Four spin-½ electrons on Haldane's sphere at 2l = 8 with V₀, V₁, V₂ and V₃ repulsion, total spin 0

N = 4 spin-½ electrons share the 9 orbitals of one Landau level on a sphere, a finite shell with l = 4. That is one flux quantum above the value 2l = (5/2) N − 3 of Halperin's singlet ν = 2/5 state. With n_m the number of pairs of angular momentum 2l − m (spin triplets for odd m, singlets otherwise), and Haldane's pseudopotentials V_m as coefficients,
H = n₀ + 0.6 n₁ + 0.4 n₂ + 0.2 n₃.
Bound the lowest energy E with total spin S = 0.

Bounds are rounded outwards (lower ones down, upper ones up), and the certificate's constant down. Gaps come from the printed numbers.

The 9 numbers n_m ≥ 0 sum to 6, of which S(S + 1)/2 + 3N(N − 2)/8 = 3 are triplets. Spread evenly over the pair states they give 2.413, the mean energy of all 540 states with S = S_z = 0. The best S = 0 vector in 104 occupation states (30 ms) gives E ≤ 0.925. Gaps to the upper bound are given as shares of the 1.488 gained below that mean.

Minimizing ⟨H⟩ over mean n_m, under conditions that every state obeys, bounds E from below. The rank-k density multipole has the square G_k = 4 + 2 Σ R_k(m) n_m ≥ 0, where the 6j symbol in R_k(m) = 9(−1)^m{4 4 8−m; 4 4 k} makes it a polynomial in x = (8 − m)(9 − m)/40 − 1: R₁ = x, R₂ = (120 x² + 3 x − 40)/77. The spin density gives G′_k = 12 + 2 (Σ_triplet − 3 Σ_singlet) R_k n_m ≥ 0.
With G₁ alone, the minimum 0.753 has n₁ = 5/13, n₃ = 34/13 and n₄ = 3, where R₁ ≈ 0.400, −0.250, −0.500 and G₁ = 0.
Each row gives the bound, and the multipole that its minimum violates most (relative to its constant term), both from unrounded n_m.
conditions | E ≥ | gap | worst multipole | time
G_k, k ≤ 1 | 0.753 | 12% | all ≥ 0 | <1 ms
all G_k, G′_k | 0.753 | 12% | all ≥ 0 | 2 ms

A rounded certificate for the full linear program subtracts
0.308 G₁ + 0.046 (triplets − 3)
from H, leaving the constant −1.0940 and pair energies ≥ 0.3076. So E ≥ 6·0.3076 − 1.0940 ≥ 0.751. The best trial state's excess of 0.174 over that sits, by unrounded values, in n₅ (42%), n₂ (28%), n₇ (17%) and n₆ (9%), with the other 4% in smaller terms. The unrounded certificate, which isn't printed, proves the stronger 0.753.

For cubic O, O†O + OO† has no three-body part, so it constrains the n_m too. Its positivity for O = a†a†a† (T1: 18 blocks up to 3×3, 30 ms) leaves the bound as it is. Adding O = a†a†a (T2: 24 blocks up to 9×9, 80 ms) gives 0.849 (gap 5.1%). In all, 0.849 ≤ E ≤ 0.925, with the lower bound from the run with T2, whose own certificate isn't printed.

The mean n_m at each optimum, and the structure factor from all the unrounded n_m (uncertified):
m | x | spread evenly | linear program | + T1, T2 | best trial
0 | 0.80 | 1.13 | 0 | 0.00 | 0.0006
1 | 0.40 | 1.25 | 0.38 | 0.76 | 0.57
2 | 0.05 | 0.87 | 0 | 0.11 | 0.77
3 | −0.25 | 0.92 | 2.62 | 1.75 | 1.36
4 | −0.50 | 0.60 | 3.00 | 2.65 | 2.13
5 | −0.70 | 0.58 | 0 | 0.49 | 0.94
6 | −0.85 | 0.33 | 0 | 0.24 | 0.07
7 | −0.95 | 0.25 | 0 | 0.00 | 0.13
8 | −1.00 | 0.07 | 0 | 0.00 | 0.02
G_k/4 for k = 1, …, 8, linear program: 0, 0.16, 2.03, 0.95, 0.14, 0.98, 1.35, 1.11.
+ T1, T2: 0.00, 0.42, 1.74, 0.68, 0.44, 1.08, 1.27, 1.10.
Best trial: 0.00, 0.46, 1.57, 0.79, 0.74, 1.22, 1.10, 0.94.

The same conditions, spin by spin:
S | E ≥ | E ≤
0 | 0.849 | 0.925
1 | 0.876 | 1.027
2 | 1.015 | 1.152
The ground state must have S = 0 or 1. A Zeeman term −B S_z forces S = 2 when B > 0.276, and can't when 0 ≤ B < 0.045.